BeB⁸⁺ at a bond length of 10, lowest δ state: a lower bound from the local energy, built term by term

An electron moves around two fixed nuclei on the z axis: A, of charge 5, at z = −5, and B, of charge 4, at z = 5. The boron nucleus is A, not B. The electron's distances are a from A and b from B. E is the lowest level with angular momentum 2 about the z axis. In atomic units, without the constant Coulomb energy between A and B,
  H = −∇²/2 + V, with V = −5/a − 4/b.
A large variational calculation gives E ≈ −1.78486 (computed), and the continuum for this symmetry starts at 0. The task is to prove a lower bound without a basis set.

The configurations are |a − b| ≤ 10 ≤ a + b. Let c = (a² + b² − 100)/(2ab), the cosine of the angle between the directions to A and B. The lowest state is unique and has no nodes beyond those that its symmetry forces, so it is χ times a function of a and b, where χ = (x + iy)². As ∇²χ = 0, ∇²(χf) = χΔf, where Δf = ∇²f + 2∇χ·∇f/χ. Then
  |∇a|² = 1, |∇b|² = 1, ∇a·∇b = c, Δa = 6/a, Δb = 6/b.

The local energy of φ = χ exp(−S) is
  W = Hφ/φ = V + ΔS/2 − |∇S|²/2.
For any state ψ of this form, integration by parts gives ⟨ψ|H − W|ψ⟩ = ∫|∇ψ − ψ∇φ/φ|²/2 ≥ 0, so E ≥ inf W (Barta's inequality). Here S must be finite inside the region. It may have cusps, but no kink across a surface, which would add a delta function to W. W is concave in the coefficients of S, so optimizing them is a convex problem with one constraint for each configuration, and only a few constraints are active. Adding a multiple of f to S changes W at the rate Δf/2 − ∇S·∇f. It can raise the best bound by at most its coefficient times the sum of these rates, weighted by the active constraints' Lagrange multipliers. Limits are for ε → 0⁺. Where W diverges, the constraint is that its leading coefficient is not negative, and the rates are those of that coefficient. The rates use the printed coefficients. Multipliers and optimized values are only computed. The multipliers add up to 1, apart from those where W diverges, and negligible ones are left out. “Proved” means that W ≥ the bound, with its denominators cleared, was verified rigorously for all configurations by Bernstein subdivision. Proved bounds are rounded down, and the gaps and their percentages come from the bounds and E as printed.

Start with S = αa + βb, for which
  W = (3α − 5)/a + (3β − 4)/b − α²/2 − β²/2 − αβc.
With β = 1.34 and α = 1.7, E ≥ −4.7 is proved, which leaves a gap of 2.9 to the computed E.
At the optimum, the active constraints are:
  (1) a = 12, b = 2 (on the axis, on the side of B): W = −α²/2 − αβ − β²/2 + α/4 + 3β/2 − 29/12, multiplier 1
  (2) a = ε, b = 10 + ε (at A): εW → 3α − 5, multiplier 0.92
  (3) a = 10 + ε, b = ε (at B): εW → 3β − 4, multiplier 0.5
Constraint (1) lies on a = 10 + b, where
  W = (3β − 4)/b − (α + β)²/2 + (3α − 5)/(10 + b).

Each new term comes from a scan of simple ones, with constants sized from the variational wave function. Every candidate in turn is added, with all the coefficients roughly optimized, and one is picked by how much of the gap it closes, with a penalty for a long Δf. The other candidates shown are sampled afterwards, favouring those that gain, but leaving out any that beat it or nearly tie. Pairs of the candidates shown are tried too, though some may be skipped. A pair is kept only if it looks clearly better than those tried that include the term picked and have no tiny coefficient. The search also tries dropping a term that it added earlier, or changing any constant in it. These tries are reported only when they are adopted.

Round 1. About 35 candidates are tried for a term γf, including these:
  f = (a − b)⁶, Δf = 36(a − b)⁵/a − 36(a − b)⁵/b + 60(1 − c)(a − b)⁴.
  f = ln(a + b), Δf = 6/(a(a + b)) + 6/(b(a + b)) − 2(1 + c)/(a + b)².
  f = (a − b)², Δf = 28 − 12a/b − 12b/a − 4c.
  f = ln(10 + a + b), Δf = 5(2 + a + b)/(ab(10 + a + b)).
One more from the sample is left out, because its weighted sum of rates is unreliable.
With all the coefficients optimized again:
  f | rates at (1), (2), (3) | weighted sum | best γ | bound
  (a − b)⁶ | −750000, −1800000, −1800000 | −3300000 | −0.0000017 | −2.01
  ln(a + b) | −0.32, 0.3, 0.3 | 0.11 | no gain (meaning under about 1% of what is left to gain)
  (a − b)² | −25, −60, −60 | −110 | −0.034 | −1.84
  ln(10 + a + b) | −0.184, 0.15, 0.15 | 0.029 | no gain
Keep (a − b)², so that S = αa + βb + γ(a − b)².
With γ = −0.034, β = 0.66 and α = 1.08, E ≥ −1.844 is proved, which leaves a gap of 0.059.
At the optimum, the active constraints are:
  (1) a = 1.77, b = 10.1 (on the side of A): multiplier 0.98
  (2) a = 10.9, b = 0.9 (on the axis, on the side of B): multiplier 0.02

Round 2. About 30 candidates are tried for a term δf, including these:
  f = ln(20 + ab), Δf = −5(400 − 28a² − 28b² − a³b − ab³)/(ab(20 + ab)²).
  f = (a − b)⁵, Δf = 30(a − b)⁴/a − 30(a − b)⁴/b + 40(1 − c)(a − b)³.
  f = a², Δf = 14. It makes ε²W → −2δ² at a = 1/ε + 10, b = 1/ε, so δ = 0.
  f = ab, Δf = 6a/b + 6b/a + 2c. It makes ε²W → −2δ² at a = 1/ε + 10, b = 1/ε, so δ = 0.
  f = a/(3 + b), Δf = 6/(a(3 + b)) − 6a/(b(3 + b)²) − 2c/(3 + b)² + 2a/(3 + b)³.
With all the coefficients optimized again:
  f | rates at (1), (2) | weighted sum | best δ | bound
  ln(20 + ab) | −0.027, 0.49 | −0.017 | −0.32 | −1.838
  (a − b)⁵ | −8300, −150000 | −11000 | −0.0000036 | −1.805
  a/(3 + b) | 0.0030, −1.4 | −0.025 | −0.096 | −1.842
Keep (a − b)⁵, so that S = αa + βb + γ(a − b)² + δ(a − b)⁵.
With δ = −0.0000037, γ = −0.033, β = 0.52 and α = 1.2, E ≥ −1.807 is proved, which leaves a gap of 0.022.
At the optimum, the active constraints are:
  (1) a = 2, b = 9.9 (on the side of A): multiplier 0.894
  (2) a = 0.96, b = 10.96 (on the axis, on the side of A): multiplier 0.1
  (3) a = 10.8, b = 1 (on the side of B): multiplier 0.006
Constraint (2) lies on a = b − 10, where
  W = (3β + 60γ − 150000δ − 4)/b − (α + β)²/2 + (3α − 60γ + 150000δ − 5)/(b − 10).

Round 3. About 25 candidates are tried for a term ηf, including these:
  f = ln(300 + a² + b²), Δf = 20(440 + a² + b²)/(300 + a² + b²)².
  f = 1/(a + b), Δf = −6/(a(a + b)²) − 6/(b(a + b)²) + 4(1 + c)/(a + b)³.
  f = ln(a + b).
  f = ln(10.5 + a − b), Δf = 6/(a(10.5 + a − b)) − 6/(b(10.5 + a − b)) + 2(c − 1)/(10.5 + a − b)².
  f = ln(10 + ab), Δf = −5(200 − 14a² − 14b² − a³b − ab³)/(ab(10 + ab)²).
  f = ln(5 + a + b), Δf = 6/(a(5 + a + b)) + 6/(b(5 + a + b)) − 2(1 + c)/(5 + a + b)².
  f = 1/(a² + b²), Δf = −4(200 + 3a² + 3b²)/(a² + b²)³.
With all the coefficients optimized again:
  f | rates at (1), (2), (3) | weighted sum | best η | bound
  ln(300 + a² + b²) | 0.0095, −0.066, −0.052 | 0.0016 | 2.1 | −1.8021
  1/(a + b) | 0.0013, 0.0027, 0.0011 | 0.0014 | 3.1 | −1.8009
  ln(a + b) | −0.0078, −0.018, −0.000071 | −0.0088 | −0.57 | −1.8004
  ln(10.5 + a − b) | −0.26, 5.7, −0.13 | 0.34 | 0.095 | −1.7970
  ln(10 + ab) | −0.098, 0.56, 0.53 | −0.028 | −0.017 | −1.8047
  ln(5 + a + b) | −0.0039, −0.0094, 0.0027 | −0.0044 | −1.2 | −1.8001
  1/(a² + b²) | −0.000024, 0.0022, 0.0019 | 0.00021 | 15 | −1.8031
Keep ln(10.5 + a − b), so that S = αa + βb + γ(a − b)² + δ(a − b)⁵ + η ln(10.5 + a − b).
With η = 0.09, δ = −0.000006, γ = −0.031, β = 0.467 and α = 1.25, E ≥ −1.7972 is proved, which leaves a gap of 0.012.
At the optimum, the active constraints are:
  (1) a = 2.25, b = 9.65 (on the side of A): multiplier 0.636
  (2) a = 1.34, b = 10.57 (on the side of A): multiplier 0.36
  (3) a = 10.7, b = 1.3 (on the side of B): multiplier 0.004

Round 4. About 25 candidates are tried for a term ζf, including these:
  f = ln(10 + ab).
  f = 1/(a + b).
  f = ln(5 + a), Δf = 6/(a(5 + a)) − 1/(5 + a)².
  f = ln(5 + a + b).
With all the coefficients optimized again:
  f | rates at (1), (2), (3) | weighted sum | best ζ | bound
  ln(10 + ab) | −0.12, 0.12, 0.21 | −0.032 | −0.041 | −1.7962
  1/(a + b) | 0.0011, 0.0018, 0.0027 | 0.0014 | 3.1 | −1.7928
  ln(5 + a) | −0.052, 0.073, −0.059 | −0.0070 | −0.28 | −1.7959
  ln(5 + a + b) | −0.0034, −0.0060, −0.013 | −0.0044 | −1.2 | −1.7921
Keep ln(5 + a + b), so that S = αa + βb + γ(a − b)² + δ(a − b)⁵ + η ln(10.5 + a − b) + ζ ln(5 + a + b).
With ζ = −1.23, η = 0.09, δ = −0.000006, γ = −0.031, β = 0.5418 and α = 1.322, E ≥ −1.7923 is proved, which leaves a gap of 0.0074.
The search went further, but those steps are left out, as each gained little or was not proved.

In all, S = 1.322a + 0.5418b − 0.031(a − b)² − 0.000006(a − b)⁵ + 0.09 ln(10.5 + a − b) − 1.23 ln(5 + a + b)
gives E ≥ −1.7923. The gap is 0.26% of the first one, and 0.42% of the binding energy. Optimized, all the terms give −1.7921, and leaving out one that was added earlier would give:
  without (a − b)²: −2.03
  without (a − b)⁵: −1.828
  without ln(10.5 + a − b): −1.8001